(s + p)⊗t₁ᵤ pseudo-Jahn–Teller model with a state-dependent frequency: bounds on ⟨σz⟩

A level |s⟩ (σz = −1) and three degenerate levels |i⟩ (σz = +1) are mixed by three degenerate vibrations aᵢ. Their number of quanta, N = Σaᵢ†aᵢ, has no cut-off, and in units of one quantum
H = N + 1.5σz + 0.1σzN + 0.4Σᵢ(|s⟩⟨i| + |i⟩⟨s|)(aᵢ + aᵢ†).
Enclose ⟨σz⟩ in the lowest of the states that H connects to |s⟩ with no quanta.

Bounds, which may include a small safety margin, are rounded outwards (lower ones down, upper ones up), and pivots are rounded down. Widths come from the printed numbers.

Rotations and reflections leave one state for each N: (Σaᵢ†²)ʲ on the starting state for N = 2j, and Σaᵢ†|i⟩⟨s| on that for N = 2j+1. Raising an |s⟩ state gives Σaᵢaᵢ† = N + 3 as the squared norm, and lowering it gives N. In this chain d(n) = ⟨n|H|n⟩ and β(n) = ⟨n−1|H|n⟩², counting sites from 0.
d(2j) = 2j − 1.5 − 0.1(2j) = 1.8j − 1.5, β(2j) = 0.16(2j).
d(2j+1) = (2j+1) + 1.5 + 0.1(2j+1) = 2.2j + 2.6, β(2j+1) = 0.16(2j+3).
Thus d = −1.5, 2.6, 0.3, 4.8, 2.1, 7, 3.9, 9.2, … and β = 0, 0.48, 0.32, 0.8, 0.64, 1.12, 0.96, 1.44, ….

The lowest state is a trial state for H + εσz, whose lowest level therefore obeys E(ε) ≤ E(0) + ε⟨σz⟩. So E(0) is needed from above, and E(±ε) from below. The state ψ = (100, −17, 5, −1) has Σψ² = 10315 and Σdψ² = −15000 + 751.4 + 7.5 + 4.8 = −14236.3, and the links subtract 2(1700√0.48 + 85√0.32 + 5√0.8) ≥ 2460.6, so ⟨H⟩ ≤ (−14236.3 − 2460.6)/10315 ≤ −1.6187. Its own value of σz, (−10000 + 289 − 25 + 1)/10315 ≈ −0.944, is no bound.

For ε = 0.05, d(2j) = 1.8j − 1.55 and d(2j+1) = 2.2j + 2.65. For any weight q > 0, a link can lower the energy by at most qψ(n)² + (β/q)ψ(n−1)², by a completed square. So H ≥ diag R, with R(n) = d(n) − q(n) − β(n+1)/q(n+1) and q(0) = 0. The weights q(2j) = 0.8(2j) and q(2j+1) = 0.8(2j+3) give
R(2j) = 1.8j − 1.55 − 0.8(2j) − 0.2 = 0.2j − 1.75,
R(2j+1) = 2.2j + 2.65 − 0.8(2j+3) − 0.2 = 0.6j + 0.05.
Beyond site 3, R(n) ≥ R(4) = −1.35 ≥ x = −1.6662, so there the pivots of H − x, eliminated inwards by p(n) = d(n) − x − β(n+1)/p(n+1), are at least q(n). From q(4) = 3.2, rounding down:
p(3): 6.5162 − 0.64/3.2 → 6.3162
p(2): 1.9162 − 0.8/6.3162 → 1.7895
p(1): 4.3162 − 0.32/1.7895 → 4.1373
p(0): 0.1162 − 0.48/4.1373 → 0.0001
All are positive, so E(0.05) ≥ −1.6662.

For ε = −0.05, d(2j) = 1.8j − 1.45 and d(2j+1) = 2.2j + 2.55. The same q gives R(2j) = 0.2j − 1.65 and R(2j+1) = 0.6j − 0.05. Beyond site 3, R(n) ≥ R(4) = −1.25 ≥ x = −1.5719, and from q(4) = 3.2:
p(3): 6.3219 − 0.64/3.2 → 6.1219
p(2): 1.9219 − 0.8/6.1219 → 1.7912
p(1): 4.1219 − 0.32/1.7912 → 3.9432
p(0): 0.1219 − 0.48/3.9432 → 0.0001
So E(−0.05) ≥ −1.5719.

Hence ⟨σz⟩ ≥ (−1.6662 + 1.6187)/0.05 = −0.95 and ⟨σz⟩ ≤ (−1.6187 + 1.5719)/0.05 = −0.936. With more digits in the energies:
last site kept | ε | lower | upper | width/range of σz
1 | ±0.1 | −1.01 | −0.88 | 0.065
1 | ±0.01 | −1.50 | −0.39 | 0.56
1 | ±0.001 | −6.5 | 4.6 | 5.6
3 | ±0.1 | −0.9456 | −0.9400 | 0.0028
3 | ±0.01 | −0.9444 | −0.9415 | 0.0015
3 | ±0.001 | −0.955 | −0.931 | 0.012
6 | ±0.1 | −0.9455 | −0.9401 | 0.0027
6 | ±0.01 | −0.94318 | −0.94264 | 2.7e-4
6 | ±0.001 | −0.942942 | −0.942887 | 2.8e-5

The curvature −E″(0) ≈ 0.053 adds about 0.053|ε| to the width at small ε, while errors in the energies are divided by |ε|. From the row with last site 6 and ε = ±0.001, −0.942942 ≤ ⟨σz⟩ ≤ −0.942887.